When do the charges 1 and −4 bind the state (0,2,0)?

An electron in ℝ³ has H = −½Δ − 1/r_A + 4/r_B in atomic units, with A and B fixed R apart. In ξ = (r_A+r_B)/R and η = (r_B−r_A)/R, that state has axial angular momentum m = 0, no node in ξ and 2 nodes in η. We enclose the critical distance R* beyond which its energy E is negative.

Bounds are rounded outwards (lower ones down, upper ones up). Gaps and percentages come from the printed bounds, and the last table's shares are rounded down.

Far apart it is A's n = 3 parabolic state with n₁ = 0 and n₂ = 2, and E ≈ −1/18 + 4/R + 36/R², whose first two terms cancel at R = 72. By scaling, a level once bound stays so as R grows. At zero energy, 2r_Ar_B·H splits into X = −∂(ξ²−1)∂ + 3Rξ and Y = −∂(1−η²)∂ − 5Rη. The state is bound exactly when X's lowest eigenvalue α and Y's third β have α + β < 0.
Put κ² = 6R and x = κ(ξ−1). Expand in Laguerre functions, f = e^(−x/2) Σ cₖLₖ(x). X is the diagonal κ(2k+1) + κ²/2 + ¼, plus D†D with D = x d/dx + ½. D†D is a sum of squares, Σ ¼[k·cₖ₋₁ − (k+1)cₖ₊₁]². On series Σ (2l+1)uₗPₗ(η) of Legendre polynomials, Y has the form Σ [(2l+1)(l²+l−5R)uₗ² + 5R(l+1)(uₗ−uₗ₊₁)²]. Dropping squares lowers every eigenvalue, setting coefficients to zero raises it, and the negative pivots of Gaussian elimination count a form's negative eigenvalues. Forms are shown rounded, but their pivots come from the exact ones.

Take κ = 21, so R = 73.5, and drop the squares that reach k ≥ 2 or l ≥ 13. X − 241 leaves a tail ≥ 84.7 and
0.75c₀² + 42.75c₁² + 0.25c₁²,
with the pivots 0.750 (c₀), 43.0 (c₁), so α ≥ 241. Y + 241 leaves a tail ≥ 55.5 and this matrix:
l | diagonal | to l+1 | pivot
0 | 241 | −367.5 | 241
1 | 729 | −735 | 169
2 | 1235 | −1103 | −1969
3 | 1771 | −1470 | 2388
4 | 2349 | −1838 | 1444
5 | 2981 | −2205 | 643
6 | 3679 | −2573 | −3881
7 | 4455 | −2940 | 6160
8 | 5321 | −3308 | 3918
9 | 6289 | −3675 | 3497
10 | 7371 | −4043 | 3509
11 | 8579 | −4410 | 3921
12 | 5148 | – | 188
With 2 negative pivots, β ≥ −241, so R* ≥ 73.5.

Take κ = 23, so R = 529/6, and zero the coefficients with k ≥ 2 or l ≥ 13. X − 290 leaves the form
−2.25c₀² + 43.75c₁² + 0.25c₁² + 0.25c₀² + 0.25(2c₁)²,
with the pivots −2.00 (c₀), 45.0 (c₁), so α < 290. Y + 290 leaves this matrix:
l | diagonal | to l+1 | pivot
0 | 290 | −440.8 | 290
1 | 876 | −881.7 | 206
2 | 1480 | −1323 | −2296
3 | 2114 | −1763 | 2876
4 | 2790 | −2204 | 1709
5 | 3520 | −2645 | 677
6 | 4316 | −3086 | −6019
7 | 5190 | −3527 | 6772
8 | 6154 | −3968 | 4317
9 | 7220 | −4408 | 3574
10 | 8400 | −4849 | 2963
11 | 9706 | −5290 | 1769
12 | 11150 | – | −4669
With 3 negative pivots, β < −290, so R* < 529/6.

With R tuned, longer cuts close in on R*:
Laguerre terms | Legendre terms | R* ≥ | R* < | gap/R* | time
2 | 4 | 20.6 | none | – | 9 ms
2 | 7 | 35.4 | none | – | 10 ms
2 | 10 | 64 | 174 | 137% | 10 ms
2 | 13 | 74.8 | 83.6 | 11% | 10 ms
2 | 16 | 79.82 | 80.32 | 0.62% | 8 ms
3 | 19 | 80.2490 | 80.2503 | 0.0016% | 10 ms
3 | 22 | 80.249899 | 80.249972 | 9.1×10⁻⁵% | 10 ms
The estimate 72 was 10% too small.

Past 80.2, separation at E < 0 encloses the energy:
R | E | share of −1/18, at least | large-R series
88 | [−0.00628, −0.00532] | 9.5% | −0.00545
100 | [−0.0119, −0.0118] | 21% | −0.0120
130 | [−0.0226, −0.0225] | 40% | −0.0227
160 | [−0.0292, −0.0291] | 52% | −0.0291
240 | [−0.0383, −0.0382] | 68% | −0.0383
400 | [−0.0454, −0.0453] | 81% | −0.0453